Lower bounds from spin-reflection positivity for an acyclic C₁₂H₁₄ non-Kekulé diradical in the Pariser–Parr–Pople model

The molecule is C₁₂H₁₄, with the SMILES [CH2]C(=CC=CC=C)C=C([CH2])C=C. Its 12 carbons, numbered in that order, have one π orbital each, and the 11 bonds are 1–2–…–7, 8–9–10, 11–12, 2–8 and 9–11. The Hamiltonian is H = −t Σ hᵢⱼ + U Σ nᵢ↑nᵢ↓ + Σ Vᵢⱼ(nᵢ − 1)(nⱼ − 1), where hᵢⱼ = Σσ (c†ᵢσ cⱼσ + h.c.) hops along a bond. Here t = 2.4 eV and U = 11.13 eV. The geometry is idealized as flat, with bonds of 1.4 Å and 120° angles; 8–2–3–4, 3–2–8–9, 2–3–4–5, 3–4–5–6, 4–5–6–7, 2–8–9–11 and 8–9–11–12 are trans. The last sum has each pair of atoms once. At r Å apart, Vᵢⱼ is the Mataga–Nishimoto form U/(1 + Ur/14.4) rounded to 0.01 eV, which at the shortest distances gives 5.35 eV at 1.40 Å, 3.87 eV at 2.425 Å and 3.52 eV at 2.80 Å.

E(M) is the lowest energy of this finite lattice model with 12 π electrons and Sᶻ = M, that is, with total spin at least M. We certify these energies and the spin gap.

Bounds are rounded outwards (lower ones down, upper ones up), unless marked ≈. Differences and percentages come from the printed numbers.

Atoms 1, 3, 5, 7, 8, 10 and 11 form one sublattice, against five in the other, and we start from half the difference, M = 1. Exchange particles and holes for the down spins, with a sign on one sublattice. A state becomes a 792×792 matrix W, indexed by the occupations a of seven up electrons and b of seven down holes. H acts as L(W) = TW + WT + D∘W, where T is the spinless hopping, ∘ multiplies entries, and D(a, b) = ½Σᵢⱼ Vᵢⱼ(aᵢ − bᵢ)(aⱼ − bⱼ) with Vᵢᵢ = 11.13 eV. Moving one electron from atom 1 to 2 costs D = 11.13 − 5.35 = 5.78 eV. The matrix V has no eigenvalue below 4.67 eV, so the cross term −a·Vb is minus a Gram matrix.

Replacing a Hermitian W by |W| can't raise that term and changes no other, so some lowest state has W₀ ⪰ 0 (Lieb). If W ≻ 0 and L(W) ⪰ eW, then E(1) tr(W₀W) = tr(W₀L(W)) ≥ e tr(W₀W). This matrix form of Barta's bound needs only 792×792 factorizations for 627,264 amplitudes. The Hückel levels are ±5.036, ±4.264, ±3.554, ±2.133, ±1.622 and 0 (twice) eV. W = 1 has L(W) = 2T, so the lowest seven give e ≈ 2×(−16.609) = −33.218 eV. The best determinant found gives −17.74204 eV and a converged Lanczos vector −19.87968 eV. Errors below are measured from the latter, as shares of the correlation energy between the two, 2.13764 eV.

The matrix exp(−βT) is a projected spin-density-wave state, and multiplying its entries by exp(−gD), a Jastrow factor, keeps it positive (β and g are in 1/eV). With tr W² = 1 and δ = 10⁻⁷ added to the diagonal, the largest e and the Rayleigh quotient bracket E(1) (a dash is below −100):

β | g = 0 | g = 0.02 | g = 0.05 | g = 0.07 | g = 0.1
0.15 | [−24.0, −14.0] | [−24.6, −13.2] | [−25.6, −11.8] | [−26.2, −10.9] | [−27.0, −9.5]
0.3 | [−66, −17.6] | [−27.6, −17.6] | [−22.0, −17.0] | [−22.7, −16.3] | [−23.7, −15.1]
0.4 | [–, −17.8] | [−60, −18.2] | [−21.8, −18.3] | [−21.5, −17.9] | [−22.5, −17.0]
0.7 | [–, −17.0] | [–, −18.1] | [−41, −19.07] | [−26.1, −19.30] | [−22.3, −19.06]
1.5 | [–, −16.0] | [–, −17.3] | [−72, −18.7] | [−53, −19.27] | [−40, −19.44]
3 | [–, −15.8] | [–, −17.1] | [−94, −18.5] | [−72, −19.12] | [−55, −19.36]

The best lower bound here, at β = 0.4 and g = 0.07, errs by 76%, and the best upper bound, at β = 1.5 and g = 0.1, by 21%. The latter state's own lower bound is worse than that of W = 1. Lanczos vectors grown from W = 1 needn't be positive, so δ is tuned for their lower bounds.

steps | least eigenvalue of W | δ | E(1) ≥ | error | E(1) ≤ | error
4 | −0.03 | 0.1 | −25.83 | 278% | −15.997 | 182%
8 | −0.01 | 0.1 | −22.75 | 134% | −19.085 | 37%
12 | −0.02 | 0.3 | −27.71 | 366% | −19.770 | 5.1%
16 | −0.007 | 0.1 | −28.26 | 392% | −19.8713 | 0.39%
24 | −10⁻⁴ | 0.001 | −22.73 | 133% | −19.87959 | 0.0042%
32 | −10⁻⁵ | 10⁻⁴ | −21.19 | 61% | −19.87967 | 0.00047%

After 112 Lanczos steps, W's eigenvalues begin 0.840, 0.237, 0.225, 0.192 and 0.166, and 22 of the 792 are below 10⁻⁷. With δ = 10⁻⁹ it proves −19.87969 ≤ E(1) ≤ −19.87968 eV, in 12 s. Other sectors go the same way.

M | size of W | free electrons | E(M) ≥ | E(M) ≤ | E(M) − E(M − 1)
0 | 924 | −33.218 | −19.8797 | −19.8796 | –
1 | 792 | −33.218 | −19.8797 | −19.8796 | [−0.0001, 0.0001]
2 | 495 | −29.974 | −17.9160 | −17.9158 | [1.9636, 1.9639]
3 | 220 | −25.708 | −15.3476 | −15.3475 | [2.5682, 2.5685]
4 | 66 | −18.600 | −10.8832 | −10.8831 | [4.4643, 4.4645]
5 | 12 | −10.072 | −5.8544 | −5.8543 | [5.0287, 5.0289]
6 | 1 | 0.000 | 0.0000 | 0.0000 | [5.8543, 5.8544]

So E(1) belongs to a triplet, no state lies more than 0.0001 eV below it, and the lowest state of higher spin is 1.9636 to 1.9639 eV above it, against 3.244 eV for free electrons.